Raising a lower bound with batches of operators: 6 electrons in 5 orbitals of [H···H···SiH₃]⁻ with H1 1.01 Å from H2 and 1.69 Å from Si

The reacting complex [H···H···SiH₃]⁻, with H1 1.01 Å from H2 and 1.69 Å from Si, in a straight line. Bond lengths in Å: Si–H4 1.46. We keep 6 electrons in 5 localized RHF/def2-SVP orbitals, and freeze the other 14. Filled in the mean field: 1 = σ(Si–H4), 2 = σ(H1–Si), 3 = σ(H1–H2). Empty: 4 = σ*(Si–H4), 5 = σ*(H2–H1–Si).

Let a_p and b_p remove an up and a down electron from orbital p, and E_pq = a_p†a_q + b_p†b_q. Then H = Σ h_pq E_pq + ½ Σ (pq|rs) (E_pq E_rs − δ_qr E_ps) is defined by these rounded integrals, with h_pq = h_qp and (pq|rs) = (qp|rs) = (rs|pq). Any others are set to zero. That can drop small repulsion integrals, apart from their mean field, which we add to h. With that and the rounding, this H is only a model of the active space. Energies are in millihartree.
h11 = −1806, h22 = −1828, h33 = −1646, h44 = −1196, h55 = −1270, h12 = −105, h13 = 34, h14 = −4, h15 = −60, h23 = −220, h24 = −73, h25 = 106, h34 = 15, h35 = 139, h45 = −44
(11|11) = 580, (11|22) = 281, (11|33) = 170, (11|44) = 475, (11|55) = 233, (22|22) = 479, (22|33) = 309, (22|44) = 312, (22|55) = 422, (33|33) = 542, (33|44) = 186, (33|55) = 460, (44|44) = 443, (44|55) = 255, (55|55) = 533
(12|12) = 10, (13|13) = 2, (14|14) = 108, (15|15) = 7, (23|23) = 22, (24|24) = 24, (25|25) = 84, (35|35) = 104, (45|45) = 10
(11|12) = 20, (11|13) = 3, (11|14) = −92, (11|15) = −4, (11|23) = −5, (11|24) = 34, (11|25) = 43, (11|34) = −6, (11|35) = −36, (11|45) = 20, (22|12) = 10, (22|13) = −10, (22|14) = 39, (22|15) = 20, (22|23) = 36, (22|24) = 9, (22|25) = −19, (22|34) = −3, (22|35) = −78, (22|45) = 9, (33|12) = −2, (33|13) = −11, (33|14) = 15, (33|15) = 17, (33|23) = 34, (33|25) = −100, (33|35) = 53, (33|45) = 6, (44|12) = 13, (44|14) = −58, (44|15) = −2, (44|23) = −3, (44|24) = 18, (44|25) = 43, (44|34) = −4, (44|35) = −40, (44|45) = 11, (55|13) = −13, (55|14) = 28, (55|15) = 22, (55|23) = 59, (55|24) = 4, (55|25) = −108, (55|35) = −53, (55|45) = 7
(12|13) = −2, (12|14) = 3, (12|15) = 6, (12|23) = −2, (12|24) = 13, (12|25) = 8, (12|34) = −2, (12|45) = 7, (13|14) = −3, (13|15) = −3, (13|23) = −3, (13|24) = −2, (13|25) = 5, (13|35) = 3, (13|45) = −2, (14|15) = 7, (14|24) = −4, (14|25) = 7, (14|34) = 3, (14|35) = −7, (14|45) = −7, (15|23) = 4, (15|24) = 7, (15|25) = −7, (15|34) = −2, (15|35) = −5, (15|45) = 5, (23|25) = −35, (23|35) = −32, (24|25) = 3, (24|34) = −3, (24|45) = 13, (25|35) = 18, (34|35) = 2, (34|45) = −3

E₀ is the lowest energy of this finite-basis H for 6 electrons with total spin 0. ⟨H⟩ is linear in the moments γ_pq = ⟨E_pq⟩ and Γ(pq|rs) = ⟨E_pq E_rs⟩ − δ_qr γ_ps, the spin-free one- and two-electron reduced density matrices (RDMs). As H is real, we can take the state to be real, with γ_pq = γ_qp and Γ(pq|rs) = Γ(rs|pq) = Γ(qp|sr). Minimizing ⟨H⟩ over all values of the moments that meet a chosen set of necessary conditions is a semidefinite program, and gives a lower bound (the variational 2-RDM method, or bootstrap).

Our operators are the excitations E_pq, the triplet excitations M_pq = √6 b_p†a_q, the singlet pairs S_pq = b_q a_p + b_p a_q, the triplet pairs T_pq = √6 a_q a_p, the hole pairs S† and T†, and c_p = √2 a_p and c†. The square roots only clear fractions. Averaging a state over all directions of its spin leaves γ and Γ unchanged, so we always do so, for trial states too. Then γ and Γ determine the averages of our operators' products, through ⟨a_p†a_q⟩ = γ_pq/2, ⟨a_p†b_r†b_s a_q⟩ = [2Γ(pq|rs) + Γ(ps|rq)]/6 and ⟨a_p†a_r†a_s a_q⟩ = [Γ(pq|rs) − Γ(ps|rq)]/6, and the same with a and b exchanged.

The N-representability conditions that we impose are:
- Sum rules, two for the number of electrons and one for the total spin: Σ γ_pp = 6, Σ_r Γ(pq|rr) = 5γ_pq and Σ_r Γ(pr|rq) = −γ_pq.
- The square O†O has ⟨O†O⟩ ≥ 0 for every real combination O of the operators in a chosen basis, so that their moment matrix ⟨A†B⟩ is positive semidefinite. It has a block for each type of operator, and the constant 1 counts as type E. Complete blocks give the P (S, T), Q (S†, T†) and G (E, M) conditions.

For a cubic operator O, the three-body terms cancel in the anticommutator {O†, O} = O†O + OO†, which we take as its square. So ⟨{O†, O}⟩ ≥ 0 is one more condition on the same moments (Erdahl). Cubic operators in the basis get blocks of their own, with entries ⟨{A†, B}⟩. The blocks Ec and Ma hold the products E_pq c_r (spin 1/2) and M_pq a_r (spin 3/2), and if complete they give the T2 condition. Sc and Ta hold S_pq c_r (spin 1/2) and T_pq a_r (spin 3/2), and give T1. Not all are independent, as S_pq c_r + S_qr c_p + S_rp c_q = 0.

This H is small enough to diagonalize, so we do that first. To make a trial state, we take the main kets of the exact lowest state, and optimize and round their amplitudes. This trial state, which we don't normalize, gives an upper bound. In its kets, pq creates the singlet pair a_p†b_q† + a_q†b_p†, and pp creates a_p†b_p†.
ψ = 1000|11 22 33⟩ − 87|22 33 44⟩ − 79|11 22 55⟩ − 57|11 33 55⟩ − 19|11 33 44⟩ − 12|11 22 35⟩ − 11|12 33 44⟩ + 7|12 33 45⟩ − 7|12 33 55⟩ + 7|22 44 55⟩ − 5|11 23 44⟩ + 5|11 23 55⟩ + 5|13 22 44⟩ + 5|14 22 33⟩ + 5|33 44 55⟩ − 4|22 33 45⟩ − 3|13 22 45⟩ − 3|13 22 55⟩ − 3|22 33 55⟩ + 2|11 44 55⟩ + 2|14 22 35⟩ − |11 25 44⟩ + |11 35 44⟩ + |12 44 55⟩ + |14 25 33⟩ − |14 33 55⟩ + |15 22 44⟩
Its energy is U ≈ −6010.674, and its correlation energy, counted from its first ket, is 24. The orbitals hold 1.98, 1.99, 1.99, 0.02 and 0.02 electrons. By the gap we mean U minus the lower bound, and by a gain or loss a rise or fall of the lower bound. We also use E₀ to judge our progress and decide when to stop.

We start with every linear and quadratic operator in the basis. The bound is then −6011.563.

For a large molecule, one solve for each operator is too slow, so here we add batches of up to 4. A candidate is an operator or small group that would give its block a negative eigenvalue at the minimizer, and its square is that of the lowest eigenvector. In each round we shortlist up to 80 candidates, by cheap estimates that use ψ. Choices are made before rounding, and ties or very near ties are broken arbitrarily. Gains, losses and computed bounds follow from the rounded gaps, so a very small gain or loss shows as zero. Moments, matrix entries, weights and other diagnostics are each rounded from unrounded values, so they can disagree in the last digits, or show as zero when small. Numbers are computed in floating point unless they are called proved. Proved bounds are rounded outwards, and the windows between them come from the printed numbers, as do percentages. By the minimizer we mean the optimal moments, taken near their analytic centre if they aren't unique.

If a square averages to −v at the minimizer, forcing it up to zero should raise the bound by about kv²/2, where k is its stiffness. A new operator often gains more than that, since it allows other squares too. One extra solve gives the stiffness of every square: 1/k = gᵀ(∇²Φ)⁻¹g, where g is the gradient of that average with respect to the independent moments, and Φ = −μ Σ log det is the interior-point solver's barrier, summed over the blocks and scalar inequalities, at the central path's point with μ = gap/200.

Candidates can overlap, if they push the minimizer the same way. With C_ij = g_iᵀ(∇²Φ)⁻¹g_j, the overlap of two is C_ij/√(C_ii C_jj), and a batch's joint estimate is the maximum of w·v − wᵀCw/2 over weights w ≥ 0. We fill batches in several ways: by violation per operator, by estimate per operator, by whatever adds most to the joint estimate per operator, and by estimate within each of the two most promising blocks, if that gives a full batch that is new. To offset the factors √6, we divide the violations in blocks Ma and Ta by 1.5 before comparing them. We then solve again for each batch and keep the best. The gains of single candidates and pairs are shown only for comparison, and the pairs are mostly those with the lowest and highest overlaps.

The dual solution is a certificate: it writes ⟨H⟩ as the bound plus nonnegative terms, such as weighted squares. A term's slack is its value in ψ, so the slacks add up to the gap and show where the bound, or ψ, falls short. In a tight certificate, an operator's square can therefore have a large weight only if the operator nearly annihilates ψ. A certificate's split into squares isn't unique, so squares that we quote in different places can come from different splits.

Round 1. The gap is 0.889.
Slack in each block or other part of the certificate, leaving out any that rounds to zero: E 0.44, M 0.16, S 0.09, S† 0.12, T† 0.08.
Terms with most slack, taking at most one from each block: the square of E11 + 0.9 E44 + 0.78 E21 − 2.01 + … with weight 54 has 0.29; the square of T14† − 0.35 T35† − 0.08 T25† − 0.07 T23† + … with weight 141 has 0.07.
The off-diagonal moments that lower the minimizer's energy most, relative to ψ, are Γ(25|33) = 0.0023 (0.0000 in ψ; coefficient −200 in ⟨H⟩, counting every term with this moment), Γ(24|24) = −0.053 (−0.038 in ψ; coefficient 24 in ⟨H⟩), Γ(15|24) = −0.037 (−0.016 in ψ; coefficient 14 in ⟨H⟩) and Γ(11|24) = −0.004 (0.000 in ψ; coefficient 68 in ⟨H⟩).
The candidates in any of the batches:
add | lowest eigenvector of the enlarged matrix | eigenvalue −v | eigenvector's square in ψ | k | kv²/2 | gain
M12a4, M21a4, M22a5, M52a5 | 0.8 M22a5 − 0.5 M21a4 + 0.3 M52a5 − 0.3 M12a4 | −0.0037 | 0.0016 | 41000 | 0.28 | 0.240
M21a2 | M21a2 | −0.00011 | 0.00031 | 160000 | 0.001 | 0.001
S33c2, S44c2, S55c2 | S55c2 − 0.2 S44c2 + 0.08 S33c2 | −0.0046 | 0.0033 | 4300 | 0.045 | 0.049
Some pairs of them:
one | other | overlap | gain from both
M12a4, M21a4, M22a5, M52a5 | M21a2 | 0.12 | 0.243
M12a4, M21a4, M22a5, M52a5 | S33c2, S44c2, S55c2 | 0.36 | 0.245
M21a2 | S33c2, S44c2, S55c2 | 0.09 | 0.049
The batches:
filled by | candidates | sum of estimates | joint estimate | gain
most violated | S33c2, S44c2, S55c2; M21a2 | 0.046 | 0.046 | 0.049
highest estimates | M12a4, M21a4, M22a5, M52a5 | 0.28 | 0.27 | 0.240
best joint estimate | M12a4, M21a4, M22a5, M52a5 | 0.28 | 0.27 | 0.240
We keep M12a4, M21a4, M22a5 and M52a5. Since M12a4 puts an electron into the nearly full σ(Si–H4), and its adjoint puts an electron into the nearly full σ(H1–Si), both nearly annihilate ψ, and its square averages to only 0.064 there. The new certificate has M12a4 in the square of M22a5 − 0.86 M21a4 + 0.49 M52a5 − 0.32 M12a4, with weight 57, and its cross terms with M12a4 supply 18 of the coefficient 56 of Γ(14|55) in ⟨H⟩.

Round 2. The gap is 0.649.
Off the diagonal, the energy is lowered most by Γ(11|24) = −0.004 (0.000 in ψ; coefficient 68 in ⟨H⟩), Γ(22|35) = −0.0415 (−0.0432 in ψ; coefficient −156 in ⟨H⟩), Γ(24|24) = −0.048 (−0.038 in ψ; coefficient 24 in ⟨H⟩) and Γ(14|35) = 0.030 (0.014 in ψ; coefficient −14 in ⟨H⟩).
The candidates in any of the batches:
add | eigenvector | −v | in ψ | k | kv²/2 | gain
M11a5, M13a4 | 0.8 M11a5 + 0.5 M21a4 + 0.2 M12a4 − 0.2 M13a4 + … | −0.0024 | 0.0018 | 31000 | 0.089 | 0.077
M14a5 | 0.7 M22a5 − 0.6 M21a4 + 0.4 M52a5 − 0.005 M14a5 + … | −0.00012 | 0.0010 | 1400000 | 0.010 | 0.012
M22a4 | 0.7 M21a4 − 0.7 M22a4 − 0.2 M22a5 + 0.1 M12a4 + … | −0.0014 | 0.00060 | 17000 | 0.017 | 0.023
M42a4 | 0.7 M22a5 − 0.6 M42a4 − 0.4 M21a4 − 0.2 M12a4 + … | −0.00069 | 0.0011 | 38000 | 0.009 | 0.017
M51a2 | 0.8 M22a5 − 0.5 M21a4 + 0.3 M52a5 − 0.007 M51a2 + … | −0.00030 | 0.00082 | 410000 | 0.018 | 0.025
Some pairs of them:
one | other | overlap | gain from both
M11a5, M13a4 | M14a5 | −0.11 | 0.088
M11a5, M13a4 | M22a4 | −0.08 | 0.109
M14a5 | M51a2 | 0.27 | 0.035
M22a4 | M51a2 | 0.23 | 0.040
The batches:
filled by | candidates | sum of estimates | joint estimate | gain
most violated | M22a4; M11a5, M13a4; M42a4 | 0.115 | 0.11 | 0.112
highest estimates | M11a5, M13a4; M51a2; M22a4 | 0.124 | 0.12 | 0.131
best joint estimate | M11a5, M13a4; M22a4; M14a5 | 0.116 | 0.13 | 0.119
We keep M11a5, M13a4, M22a4 and M51a2.

Round 3. The gap is 0.518.
Slack by part: E 0.09, M 0.09, S 0.09, S† 0.08, T† 0.01, Ma 0.16.
Terms with most slack: the square of M22a5 − M21a4 + 0.52 M52a5 − 0.38 M12a4 + … with weight 44 has 0.10; the square of S55 − 0.08 S44 + 0.08 S33 + 0.08 S14 + … with weight 111 has 0.05.
The candidates in any of the batches:
add | eigenvector | −v | in ψ | k | kv²/2 | gain
M11a4 | 0.7 M11a5 − 0.5 M11a4 + 0.4 M21a4 − 0.2 M22a5 + … | −0.00072 | 0.0011 | 33000 | 0.009 | 0.017
M21a2 | 0.7 M21a2 + 0.5 M21a4 − 0.3 M22a5 + 0.3 M11a5 + … | −0.00072 | 0.00069 | 21000 | 0.005 | 0.008
M21a5, M51a4 | 0.6 M21a4 + 0.4 M11a5 − 0.4 M22a5 − 0.3 M51a4 + … | −0.00095 | 0.00077 | 89000 | 0.040 | 0.070
M41a2 | 0.8 M22a4 + 0.4 M11a5 + 0.3 M21a4 − 0.03 M41a2 + … | −0.00093 | 0.00061 | 51000 | 0.022 | 0.032
M42a3 | 0.7 M22a4 + 0.4 M11a5 + 0.4 M22a5 + 0.007 M42a3 + … | −0.00026 | 0.00067 | 380000 | 0.013 | 0.016
M51a4, M54a5 | 0.6 M54a5 + 0.5 M51a4 − 0.5 M21a4 + 0.2 M22a4 + … | −0.0019 | 0.0013 | 12000 | 0.022 | 0.047
S23c5, S25c3, S44c3, S55c3 | 0.9 S25c3 − 0.4 S23c5 − 0.1 S55c3 + 0.07 S44c3 | −0.00092 | 0.0016 | 26000 | 0.011 | 0.013
Some pairs of them:
one | other | overlap | gain from both
M11a4 | S23c5, S25c3, S44c3, S55c3 | −0.11 | 0.031
M21a2 | M21a5, M51a4 | 0.12 | 0.074
M21a2 | M51a4, M54a5 | 0.32 | 0.051
M41a2 | S23c5, S25c3, S44c3, S55c3 | 0.33 | 0.034
The batches:
filled by | candidates | sum of estimates | joint estimate | gain
most violated | M41a2; M51a4, M54a5; M21a2 | 0.049 | 0.038 | 0.077
highest estimates | M41a2; M21a5, M51a4; M42a3 | 0.075 | 0.065 | 0.114
best joint estimate | M41a2; M21a5, M51a4; M11a4 | 0.071 | 0.070 | 0.125
block Sc only | S23c5, S25c3, S44c3, S55c3 | 0.011 | 0.011 | 0.013
We keep M11a4, M21a5, M41a2 and M51a4. To see why M21a4 and M41a2 go together, note that M21a4|11 33 44⟩ = −M41a2|11 22 33⟩. These kets have amplitudes −19 and 1000 in ψ, so they cancel in M21a4 − 0.019 M41a2. Its square averages to 0.00041 in ψ, against 0.0026 for M21a4 alone.

Round 4. The gap is 0.393.
The candidates in any of the batches:
add | eigenvector | −v | in ψ | k | kv²/2 | gain
M21a2 | 0.7 M21a2 + 0.6 M21a4 + 0.3 M11a5 − 0.3 M22a5 + … | −0.00036 | 0.00050 | 24000 | 0.002 | 0.002
M23a4, M32a4 | 0.5 M22a4 − 0.5 M32a4 − 0.4 M23a4 + 0.4 M11a5 + … | −0.0013 | 0.00092 | 21000 | 0.018 | 0.044
M31a5 | 0.7 M11a4 + 0.4 M11a5 + 0.4 M21a4 + 0.1 M31a5 + … | −0.00076 | 0.00052 | 36000 | 0.010 | 0.011
M42a3 | 0.9 M22a4 + 0.3 M11a5 − 0.2 M21a4 + 0.008 M42a3 + … | −0.00034 | 0.00035 | 260000 | 0.015 | 0.018
M42a5 | M22a4 − 0.2 M21a4 − 0.1 M42a5 + 0.1 M11a5 + … | −0.00059 | 0.00087 | 46000 | 0.008 | 0.015
M54a5 | 0.7 M54a5 + 0.4 M11a4 + 0.4 M51a4 + 0.3 M11a5 + … | −0.00091 | 0.0010 | 22000 | 0.009 | 0.016
S12c5, S22c5, S33c5, S55c3 | 0.8 S33c5 − 0.6 S22c5 + 0.1 S12c5 + 0.09 S55c3 | −0.00076 | 0.0020 | 11000 | 0.003 | 0.004
Some pairs of them:
one | other | overlap | gain from both
M21a2 | S12c5, S22c5, S33c5, S55c3 | −0.14 | 0.006
M23a4, M32a4 | S12c5, S22c5, S33c5, S55c3 | 0.35 | 0.044
M31a5 | M54a5 | 0.60 | 0.022
The batches:
filled by | candidates | sum of estimates | joint estimate | gain
most violated | M54a5; M31a5; M23a4, M32a4 | 0.037 | 0.027 | 0.057
highest estimates | M42a3; M31a5; M54a5; M42a5 | 0.042 | 0.036 | 0.060
best joint estimate | M42a3; M31a5; M42a5; M21a2 | 0.035 | 0.036 | 0.050
block Sc only | S12c5, S22c5, S33c5, S55c3 | 0.003 | 0.003 | 0.004
We keep M31a5, M42a3, M42a5 and M54a5.

Round 5. The gap is 0.333.
Slack by part: E 0.066, M 0.042, S 0.051, S† 0.054, T† 0.014, Ma 0.106.
The candidates in any of the batches:
add | eigenvector | −v | in ψ | k | kv²/2 | gain
M12a5 | 0.7 M12a5 − 0.4 M11a5 + 0.3 M21a5 + 0.3 M22a5 + … | −0.0013 | 0.00052 | 7300 | 0.006 | 0.020
M14a5 | 0.7 M11a5 + 0.5 M21a4 − 0.4 M22a5 + 0.004 M14a5 + … | −0.000074 | 0.00039 | 990000 | 0.003 | 0.005
M23a4, M32a4 | 0.7 M32a4 + 0.5 M23a4 + 0.3 M11a4 − 0.2 M22a4 + … | −0.0020 | 0.00093 | 11000 | 0.022 | 0.029
M34a5 | M54a5 + 0.1 M21a4 + 0.1 M22a4 + 0.011 M34a5 + … | −0.00057 | 0.000078 | 180000 | 0.029 | 0.027
M41a4 | 0.6 M54a5 + 0.6 M11a4 + 0.5 M41a4 − 0.2 M11a5 + … | −0.00082 | 0.00054 | 33000 | 0.011 | 0.015
M51a5 | 0.6 M54a5 − 0.6 M51a5 + 0.5 M11a4 + 0.2 M21a4 + … | −0.0010 | 0.00055 | 29000 | 0.015 | 0.016
S22c3, S55c3 | S55c3 + 0.06 S22c3 | −0.00065 | 0.0015 | 16000 | 0.003 | 0.004
S22c5, S33c5 | 0.8 S33c5 − 0.6 S22c5 | −0.000044 | 0.0027 | 13000 | <0.001 | 0.000
Some pairs of them:
one | other | overlap | gain from both
M14a5 | M34a5 | −0.22 | 0.033
M41a4 | M51a5 | 0.84 | 0.021
S22c3, S55c3 | S22c5, S33c5 | 0.65 | 0.006
The batches:
filled by | candidates | sum of estimates | joint estimate | gain
most violated | M12a5; M51a5; M23a4, M32a4 | 0.043 | 0.035 | 0.064
highest estimates | M34a5; M51a5; M41a4; M12a5 | 0.061 | 0.046 | 0.071
best joint estimate | M34a5; M12a5; M14a5; M41a4 | 0.049 | 0.056 | 0.075
block Sc only | S22c3, S55c3; S22c5, S33c5 | 0.003 | 0.003 | 0.006
We keep M12a5, M14a5, M34a5 and M41a4.

Round 6. The gap is 0.258.
Terms with most slack: the square of S55 − 0.08 S14 + 0.08 S33 + 0.06 S22 + … with weight 114 has 0.042; the square of M22a5 − 0.63 M21a4 + 0.46 M54a5 + 0.34 M52a5 + … with weight 55 has 0.036.
The candidates in any of the batches:
add | eigenvector | −v | in ψ | k | kv²/2 | gain
M12a3, M21a3, M31a2 | 0.7 M21a3 + 0.5 M31a2 − 0.4 M22a5 + 0.3 M21a4 + … | −0.0016 | 0.00033 | 9500 | 0.012 | 0.021
M21a2 | 0.7 M21a2 + 0.6 M21a4 + 0.2 M11a5 − 0.2 M22a5 + … | −0.00063 | 0.00036 | 25000 | 0.005 | 0.007
M41a5 | 0.6 M51a4 − 0.4 M11a5 − 0.3 M41a4 + 0.1 M41a5 + … | −0.00053 | 0.0012 | 25000 | 0.004 | 0.008
M43a4 | 0.7 M54a5 + 0.6 M43a4 + 0.3 M22a4 + 0.2 M11a4 + … | −0.00081 | 0.00040 | 4500 | 0.001 | 0.007
M51a5 | 0.6 M21a4 − 0.4 M51a5 − 0.4 M22a5 + 0.3 M11a4 + … | −0.00026 | 0.00050 | 110000 | 0.004 | 0.007
M52a4 | 0.6 M41a4 + 0.4 M54a5 + 0.4 M22a4 − 0.09 M52a4 + … | −0.00040 | 0.00030 | 63000 | 0.005 | 0.010
M53a5 | 0.6 M54a5 − 0.6 M53a5 − 0.4 M11a5 + 0.2 M12a5 + … | −0.00092 | 0.00034 | 5300 | 0.002 | 0.006
S11c4, S24c1, S44c1, S45c1 | 0.8 S24c1 + 0.5 S45c1 + 0.4 S11c4 + 0.3 S44c1 | −0.00063 | 0.00083 | 21000 | 0.004 | 0.005
Some pairs of them:
one | other | overlap | gain from both
M41a5 | M43a4 | −0.09 | 0.014
M41a5 | S11c4, S24c1, S44c1, S45c1 | 0.26 | 0.012
M43a4 | M53a5 | 0.92 | 0.012
M51a5 | M52a4 | 0.44 | 0.015
The batches:
filled by | candidates | sum of estimates | joint estimate | gain
most violated | M53a5; M43a4; M21a2; M41a5 | 0.012 | 0.011 | 0.025
highest estimates | M52a4; M21a2; M51a5; M41a5 | 0.018 | 0.010 | 0.032
best joint estimate | M52a4; M12a3, M21a3, M31a2 | 0.017 | 0.018 | 0.033
block Sc only | S11c4, S24c1, S44c1, S45c1 | 0.004 | 0.004 | 0.005
We keep M12a3, M21a3, M31a2 and M52a4. Since M52a4 takes an electron from the nearly empty σ*(Si–H4), and its adjoint puts an electron into the nearly full σ(H1–Si), both nearly annihilate ψ, and its square averages to only 0.065 there.

Round 7. The gap is 0.225.
The candidates in any of the batches:
add | eigenvector | −v | in ψ | k | kv²/2 | gain
M11a3 | 0.6 M21a3 + 0.5 M31a2 − 0.4 M11a3 + 0.3 M21a4 + … | −0.00037 | 0.00030 | 61000 | 0.004 | 0.007
M13a5 | 0.8 M13a5 + 0.5 M11a5 − 0.2 M11a4 + 0.1 M52a5 + … | −0.00051 | 0.00034 | 15000 | 0.002 | 0.005
M21a2 | 0.8 M21a2 + 0.5 M21a4 + 0.3 M11a5 − 0.2 M22a5 + … | −0.00057 | 0.00017 | 44000 | 0.007 | 0.012
M22a3 | 0.5 M21a3 + 0.5 M22a3 + 0.5 M31a2 + 0.4 M22a4 + … | −0.00047 | 0.00035 | 45000 | 0.005 | 0.009
M23a4 | 0.5 M21a4 + 0.5 M21a3 − 0.4 M22a4 + 0.09 M23a4 + … | −0.00025 | 0.00027 | 150000 | 0.005 | 0.006
M31a4 | 0.6 M41a4 + 0.6 M31a4 + 0.4 M11a4 − 0.2 M22a4 + … | −0.00079 | 0.00029 | 6900 | 0.002 | 0.011
M32a4 | 0.6 M21a4 + 0.5 M21a3 + 0.4 M31a2 − 0.1 M32a4 + … | −0.00024 | 0.00033 | 190000 | 0.005 | 0.008
M43a4 | 0.8 M54a5 + 0.5 M43a4 + 0.2 M22a4 − 0.2 M11a5 + … | −0.00074 | 0.00033 | 4700 | 0.001 | 0.007
M53a5 | 0.7 M54a5 − 0.6 M53a5 − 0.3 M11a5 + 0.1 M51a4 + … | −0.00076 | 0.00025 | 4700 | 0.001 | 0.003
S11c4, S24c1, S44c1, S45c1 | 0.8 S24c1 + 0.5 S45c1 + 0.4 S11c4 + 0.2 S44c1 | −0.00024 | 0.00074 | 32000 | 0.001 | 0.001
Some pairs of them:
one | other | overlap | gain from both
M11a3 | M21a2 | −0.08 | 0.017
M22a3 | M43a4 | 0.16 | 0.016
M23a4 | M32a4 | 0.78 | 0.013
M43a4 | M53a5 | 0.98 | 0.009
The batches:
filled by | candidates | sum of estimates | joint estimate | gain
most violated | M31a4; M53a5; M43a4; M21a2 | 0.011 | 0.009 | 0.028
highest estimates | M21a2; M32a4; M22a3; M23a4 | 0.022 | 0.015 | 0.030
best joint estimate | M21a2; M11a3; M32a4; M13a5 | 0.018 | 0.019 | 0.033
block Sc only | S11c4, S24c1, S44c1, S45c1 | 0.001 | 0.001 | 0.001
We keep M11a3, M13a5, M21a2 and M32a4.

Round 8. The gap is 0.192.
Slack by part: E 0.024, M 0.012, S 0.045, S† 0.033, T† 0.008, Ma 0.070.
Terms with most slack: the square of S55 + 0.08 S33 − 0.06 S14 + 0.06 S22 + … with weight 109 has 0.040; the square of M21a4 − M22a5 + 0.63 M11a5 − 0.36 M51a4 + … with weight 33 has 0.026; the square of E14 − 0.25 E35 + 0.15 E25 + 0.27 + … with weight 119 has 0.014.
The candidates in any of the batches:
add | eigenvector | −v | in ψ | k | kv²/2 | gain
M24a5 | 0.5 M51a4 + 0.5 M22a5 − 0.4 M21a4 − 0.011 M24a5 + … | −0.00025 | 0.00045 | 120000 | 0.004 | 0.008
M31a4 | 0.6 M31a4 + 0.6 M41a4 + 0.4 M11a4 − 0.3 M21a4 + … | −0.00071 | 0.00021 | 9500 | 0.002 | 0.012
M41a3 | 0.6 M11a4 − 0.5 M21a4 + 0.3 M41a4 − 0.007 M41a3 + … | −0.000084 | 0.00027 | 760000 | 0.003 | 0.005
M41a5 | 0.6 M21a4 − 0.5 M51a4 + 0.4 M11a5 − 0.1 M41a5 + … | −0.00034 | 0.00066 | 78000 | 0.005 | 0.010
M42a4 | 0.6 M22a4 − 0.5 M42a4 − 0.3 M13a5 − 0.2 M11a4 + … | −0.00026 | 0.00020 | 88000 | 0.003 | 0.006
M43a4 | 0.8 M54a5 + 0.5 M43a4 − 0.1 M11a5 + 0.09 M52a5 + … | −0.00073 | 0.00026 | 5700 | 0.002 | 0.006
M44a5 | 0.7 M44a5 + 0.5 M54a5 + 0.3 M21a4 − 0.3 M52a5 + … | −0.00033 | 0.00012 | 40000 | 0.002 | 0.007
M51a5 | 0.5 M11a5 + 0.4 M51a5 + 0.4 M41a4 − 0.4 M21a4 + … | −0.00017 | 0.00026 | 200000 | 0.003 | 0.006
M53a5 | 0.8 M54a5 − 0.5 M53a5 − 0.1 M11a5 + 0.1 M52a5 + … | −0.00078 | 0.00021 | 5500 | 0.002 | 0.005
Some pairs of them:
one | other | overlap | gain from both
M31a4 | M41a3 | −0.15 | 0.016
M31a4 | M53a5 | 0.68 | 0.016
M41a5 | M43a4 | −0.03 | 0.015
M43a4 | M53a5 | 1.00 | 0.008
The batches:
filled by | candidates | sum of estimates | joint estimate | gain
most violated | M53a5; M43a4; M31a4; M41a5 | 0.011 | 0.008 | 0.025
highest estimates | M41a5; M24a5; M42a4; M51a5 | 0.015 | 0.009 | 0.037
best joint estimate | M41a5; M31a4; M44a5; M41a3 | 0.012 | 0.014 | 0.036
We keep M24a5, M41a5, M42a4 and M51a5.

With 32 operators added, the bound is −6010.829 and the gap is 0.155. We stop here to keep the program small.

To judge what completing one block would gain, we can add up kv²/2 over the negative eigenvectors that it would have at the last minimizer:
block | lowest eigenvalue | Σ kv²/2 | gain
Ec | −0.0014 | 0.14 | 0.134
Ma | −0.0019 | 0.034 | 0.083
Sc | −0.0020 | 0.050 | 0.104
Ta | 0 | 0 | 0.000
Completing every cubic block would leave a gap of 0.021.

Call an orbital full if it holds over 1.5 electrons in ψ, empty if under 0.5, and otherwise half-full. This is what the bound loses when a whole class of operators is taken out of the basis, leaving aside the constant and any linear operators:
block | takes electrons from | puts them into | operators | loss
Ma | full, full | full | 5 | 0.047
Ma | empty, full | full | 12 | 0.420
Ma | empty, empty | full | 3 | 0.053
Ma | full, full | empty | 3 | 0.124
Ma | empty, full | empty | 8 | 0.176
Ma | empty, empty | empty | 1 | 0.039

The sum-of-squares certificate for the conditions that we chose, rounded to rational numbers and verified in exact arithmetic, proves E₀ ≥ −6010.830. These are some of its main squares:
weight | operator | slack
196 | S11† − 0.16 S14† + 0.14 S22† + 0.09 S44† + … | 0.004
171 | S33† + 0.29 S35† + 0.26 S23† + 0.17 S22† + … | 0.005
119 | M54a5 − 0.48 M22a4 + 0.36 M21a2 − 0.28 M21a3 + … | 0.008
101 | M11a5 + 0.3 M22a4 + 0.29 M21a4 + 0.16 M41a4 + … | 0.011
37 | M11a4 + 0.54 M41a4 − 0.51 M13a5 − 0.38 M22a4 + … | 0.009
12 | M22a4 − 0.78 M21a3 − 0.62 M31a2 − 0.49 M13a5 + … | 0.005
Note that S11†|22 33 44⟩ = S44†|11 22 33⟩. These kets have amplitudes −87 and 1000 in ψ, so they cancel in S11† + 0.087 S44†. Its square averages to 0.00017 in ψ, against 0.030 for S11† alone.

With the trial state, we have proved −6010.830 ≤ E₀ ≤ −6010.674, a window of 0.156, or 0.65% of ψ's correlation energy. Our earlier diagonalization gave E₀ ≈ −6010.695, so the lower bound is off by 0.135 and the upper by 0.021.